Two spinless fermions in a double well, in one dimension

Two spinless fermions (ħ = m = 1) move in the continuum on the whole line, in the potential v(x) = −4 exp(−(x + 1.5)²/0.5625) − 4 exp(−(x − 1.5)²/0.5625). They have the Rydberg-dressed repulsion w(r) = 1/[1 + (r/2)⁶]. E is the lowest level, and E′ the second level.

Bounds, including those on v and orbital energies, are rounded outwards (lower ones down, upper ones up). Gaps come from the printed numbers.

Cutting the line at ±17 with Neumann conditions can only lower E, and v ≥ −0.001 outside. With one or two particles out there, their repulsion dropped and the rest bounded as below, the energy is at least −2.469 − 0.001 = −2.470 or −2 × 0.001 = −0.002. So a lower bound for |x| < 17 holds on the whole line, up to −2.470.

Inside the cuts, orbitals 1 to 4 have energies of at least −2.469, −2.430, −0.347, −0.064. Dropping w gives E ≥ −2.469 − 2.430 = −4.899.

A preliminary trial state gives E ≤ −4.75. Bazley's inequality w ≥ P[P(w + c)⁻¹P]⁻¹P − c holds for any projection P and shift c > 0. If P keeps the orbital products with energy under the cutoff −4.75 + c, all others stay at or above −4.75, and a finite matrix gives the bound. For the orbitals (1,2) alone, ⟨w⟩ ≈ 0.567 − 0.418 ≈ 0.149 would become 1/0.6123 − 1.5 ≈ 0.133 at c = 1.5. The cutoff −3.25 keeps one state and gives −4.766. The best trial state's main configurations in the first eight orbitals have these uncertified weights.
orbitals | energy | in that matrix's lowest state | in the best trial state
(1,2) | −2.469 − 2.430 = −4.899 | 1.0000 | 0.9960
(2,3) | −2.430 − 0.347 = −2.777 | left out | 0.0026
(1,4) | −2.469 − 0.064 = −2.533 | left out | 0.0006
all others | – | under 0.0005 | 0.0008

Rayleigh–Ritz with walls at ±17 gives upper bounds, and gaps are relative to w's effect, 0.139.
c | cutoff | Neumann states | lower | upper | gap | time
1.5 | −3.25 | 1 | −4.766 | −4.749 | 12% | 0.10 s
2 | −2.75 | 3 | −4.7620 | −4.7554 | 4.7% | 0.11 s
3 | −1.75 | 27 | −4.7607 | −4.7587 | 1.4% | 0.13 s
5 | 0.25 | 83 | −4.76019 | −4.75982 | 0.27% | 0.18 s
7 | 2.25 | 267 | −4.76012 | −4.75997 | 0.11% | 0.36 s
15 | 10.25 | 1009 | −4.7600831 | −4.7600777 | 0.0039% | 3.3 s
With fewer states, Neumann cuts at ±2 give −5.867 inside and −5.566 outside, and walls there give −2.862. Neumann cuts at ±3 give −4.807 inside and −2.562 outside, and walls there give −4.714. Altogether −4.7600831 ≤ E ≤ −4.7600777.

The same method encloses the other state.
state | bound without w (inside the cuts) | main orbitals and weight | lower | upper | minus E
second level | −2.816 | (1,3), 60% | −2.5516161 | −2.5516108 | [2.2084616, 2.2084723]

Other repulsions give:
w | E | E′ − E
0.1/[1 + (r/2)⁶] | [−4.88361, −4.88360] | [2.11789, 2.11791]
0.25/[1 + (r/2)⁶] | [−4.86186, −4.86184] | [2.15765, 2.15769]
0.5/[1 + (r/2)⁶] | [−4.82671, −4.82669] | [2.19444, 2.19451]
1.5/[1 + (r/2)⁶] | [−4.69771, −4.69764] | [2.19089, 2.19110]